Josephson array at offset charge 1/4 on the stacked honeycomb lattice: moment bootstrap

On the infinite stacked honeycomb lattice (honeycomb layers directly above one another), each site has a phase θ and an integer charge n = −i∂/∂θ. A site has 3 in-plane bonds and 2 interlayer bonds. With ν = n − 1/4 and θ_ij = θ_i − θ_j,
H = ½ Σ ν_i² − 0.05 Σ_in-plane cos θ_ij − 0.0125 Σ_interlayer cos θ_ij.
Bound the ground-state energy per site, e.

Bounds and proved ranges are rounded outwards (lower ends down, upper ends up). Gaps come from the rounded bounds.

A first lower bound is an uncertainty relation. Let C + iS = 0.05 Σ_in-plane exp i(θ − θ_j) + 0.0125 Σ_interlayer exp i(θ − θ_j) around a site, so that C² + S² ≤ 0.030625. For A = ν − i(0.9)S, A†A ≥ 0 reads ν² ≥ 0.9C − 0.81S². A site's energy is at least ½ν² − ½C ≥ 0.405C² − 0.05C − 3969/320000, so e ≥ −0.014. Using instead ν² ≥ 1/16 and C ≤ 0.175 gives −0.05625.

Trial states give the upper bounds 1/32 from mean-field theory, which has n = 0; 0.030314 from a product of clusters of 4 sites. A pair gas starts from n = 0 everywhere, with energy 0.03125. Exciting a bond to the normalized first-order correction to its two sites costs Δ = 1, with matrix element τ = 0.03536 and 0.008839 on in-plane and interlayer bonds. Let ψ be the square root of a distribution that excites disjoint bonds with weight y² each, y = 0.035 and 0.0088. As ψ ≥ 0 and no off-diagonal element of H is positive, other hops can be dropped, and a bond that is excited with probability w adds at most w(Δ − 2τ/y). The monomer–dimer recursion gives w ≥ 0.001217 and 0.00007685. With 3/2 and 1 bonds per site that adds at most −0.001940, so e ≤ 0.029310.

The bootstrap works with the moments of a large periodic lattice's ground state, which stays a ground state when averaged over the space group, complex conjugation and the global phase. Let 1 be a neighbour of site 0 across an in-plane bond and 2 be a neighbour across an interlayer bond, with a prime for another such neighbour, and average over the choices. Products are Weyl-ordered. Then
e = ½⟨ν²⟩ − 0.075⟨cos(θ₀ − θ₁)⟩ − 0.0125⟨cos(θ₀ − θ₂)⟩.
Minimizing this under constraints that the ground state obeys gives a lower bound. For any operators O, the matrix ⟨O†O′⟩ is positive (positivity), and ⟨[H, O]⟩ = 0 (stationarity). As no O can lower the energy, the matrix G(O, O′) = ½⟨O†[H, O′] + O′†[H, O]⟩ is positive too (stability). For example,
⟨[H, ν₀ exp i(θ₀ − θ₁)]⟩ = −0.025 − 0.05⟨cos(θ₁ − θ₁′)⟩ − 0.0125⟨cos(θ₁ − θ₂)⟩ − ⟨ν₀ν₁ cos(θ₀ − θ₁)⟩ + ⟨ν₀² cos(θ₀ − θ₁)⟩ + 0.025⟨cos(2θ₀ − 2θ₁)⟩ + 0.05⟨cos(2θ₀ − θ₁ − θ₁′)⟩ + 0.0125⟨cos(2θ₀ − θ₁ − θ₂)⟩ = 0
⟨[H, ν₀ exp i(θ₀ − θ₂)]⟩ = −0.00625 − 0.075⟨cos(θ₁ − θ₂)⟩ − 0.00625⟨cos(θ₂ − θ₂′)⟩ − ⟨ν₀ν₂ cos(θ₀ − θ₂)⟩ + ⟨ν₀² cos(θ₀ − θ₂)⟩ + 0.00625⟨cos(2θ₀ − 2θ₂)⟩ + 0.075⟨cos(2θ₀ − θ₁ − θ₂)⟩ + 0.00625⟨cos(2θ₀ − θ₂ − θ₂′)⟩ = 0
G(exp(iθ), exp(iθ)) = 1/2 + ⟨ν⟩
G(exp(−iθ), exp(−iθ)) = 1/2 − ⟨ν⟩
G(exp i(θ₀ − θ₁), exp i(θ₀ − θ₁)) = 1

The first rung is positivity for the operators 1, ν₀, and ν_j and exp ±iθ_0j for the 5 neighbours j of site 0. Later rungs add stationarity and stability, which grow with the moments in use, and these groups of operators (not counting any that the first rung has):
phases (20 operators): exp iθ within two steps
far (54 operators): ν and exp iθ_ij on bonds with an end within one step
two-step (48 operators): exp iθ_ik for two-step paths ijk that contain site 0
doubles (70 operators): exp 2iθ_ij on bonds at site 0, and exp ±i(θ_ji + θ_jk) for paths ijk that contain site 0
kicks (64 operators): exp iθ_i times 1, ν_i, ν_j or exp iθ_ij, and adjoints, on the same bonds
currents (20 operators): ν_i exp ±iθ_ij there
integers: ⟨O†N(N − 1)O′⟩ is positive for phase factors O, as N = n₀ or n₀ + n_j is a whole number
Each dual certificate is checked in interval arithmetic. Its residual is controlled by a priori bounds from ⟨ν²⟩ ≤ 0.24, which holds because e is at most the energy of n = 0.

Each row keeps the earlier constraints. Where there was a choice, the first column shows the gap that each candidate would leave, and the best was taken. Gaps to 0.029310 are relative to the best trial state's gain over the state n = 0, which is 1/32 − 0.029310 = 0.001940.
gap if added | added | moments | largest matrix | e ≥ | gap | seconds (other candidates excluded)
– | first rung | 23 | 17 | −0.009013 | 1975% | 0.02
phases 1975%, far 1929%, two-step 1754%, doubles 1764%, kicks 1636%, currents 1638%, integers 392%, stationarity 1975%, stability 1975% | integers | 108 | 17 | 0.021697 | 392% | 0.04
phases 336%, far 364%, two-step 105%, doubles 286%, kicks 30%, currents 28%, stationarity 355%, stability 383% | currents | 118 | 37 | 0.028767 | 28% | 0.05
phases 28%, far 25%, two-step 13%, doubles 18%, kicks 26%, stationarity 26%, stability 28% | two-step | 450 | 85 | 0.029067 | 13% | 0.4
phases 13%, far 12%, doubles 5.8%, kicks 12%, stationarity 11%, stability 13% | doubles | 789 | 155 | 0.029197 | 5.8% | 2
phases 5.8%, far 5.6%, kicks 5.8%, stationarity 5.1%, stability 5.8% | stationarity | 789 | 155 | 0.029212 | 5.1% | 2
phases 5.1%, far 4.9%, kicks 5.1%, stability 5.1% | far | 1118 | 209 | 0.029215 | 4.9% | 6
phases 4.9%, kicks 4.9%, stability 4.9% | phases | 1118 | 209 | 0.029215 | 4.9% | 5
kicks 4.9%, stability 4.9% | kicks | 1118 | 209 | 0.029215 | 4.9% | 4
– | stability | 1236 | 209 | 0.029215 | 4.9% | 6
The last rung has 65 stationarity equations. Its gap is 1615% without integers, 20% without currents, 14% without two-step, 9.6% without doubles, 5.6% without stationarity, 5.1% without far and still 4.9% without any one of phases, kicks or stability.

Some optimal moments of the first and last rungs follow. They are uncertified, and quantities at an optimum use their unrounded values. Extremizing a moment on the last rung, with the energy held below the best trial state's, proves a range for it. A dash marks a first-rung moment that isn't in e, or a range that wasn't calculated.
moment | first rung | last rung | proved range
⟨ν⟩ | – | −0.2498 | −0.2503 to −0.2486
⟨ν²⟩ | 0.0167 | 0.0670 | 0.0662 to 0.0682
⟨cos(θ₀ − θ₁)⟩ | 0.201 | 0.055 | 0.048 to 0.060
⟨cos(θ₀ − θ₂)⟩ | 0.181 | 0.016 | –
⟨ν₀ν₁⟩ | – | 0.061 | –
⟨cos(2θ₀ − 2θ₁)⟩ | – | −0.0005 | –
The bounds leave open whether the mean charge ⟨n⟩ = ⟨ν⟩ + 1/4 is exactly 0. In all, 0.029215 ≤ e ≤ 0.029310. Fitted to the last rung's moments, the operator A ≈ ν₀ + 0.25 − 0.052i Σ_in-plane sin θ_0j − 0.014i Σ_interlayer sin θ_0j + 0.0018i Σ_in-plane sin 2θ_0j + 0.0006i Σ_interlayer sin 2θ_0j has ⟨A†A⟩ = 0.00011 before rounding, against 0.067 for its first term alone, so its square is a nearly tight constraint.

With integers, currents, two-step, doubles and stationarity added, at other Josephson couplings:
factor | e ≥ | trial state's e | ⟨ν⟩
1/4 | 0.0311276 | 0.0311280 | −0.25001 to −0.24999
1/2 | 0.0307568 | 0.0307628 | −0.25002 to −0.24994
2 | 0.0212 | 0.0237 | −0.256 to −0.164
4 | −0.038 | −0.011 | −0.29 to 0.18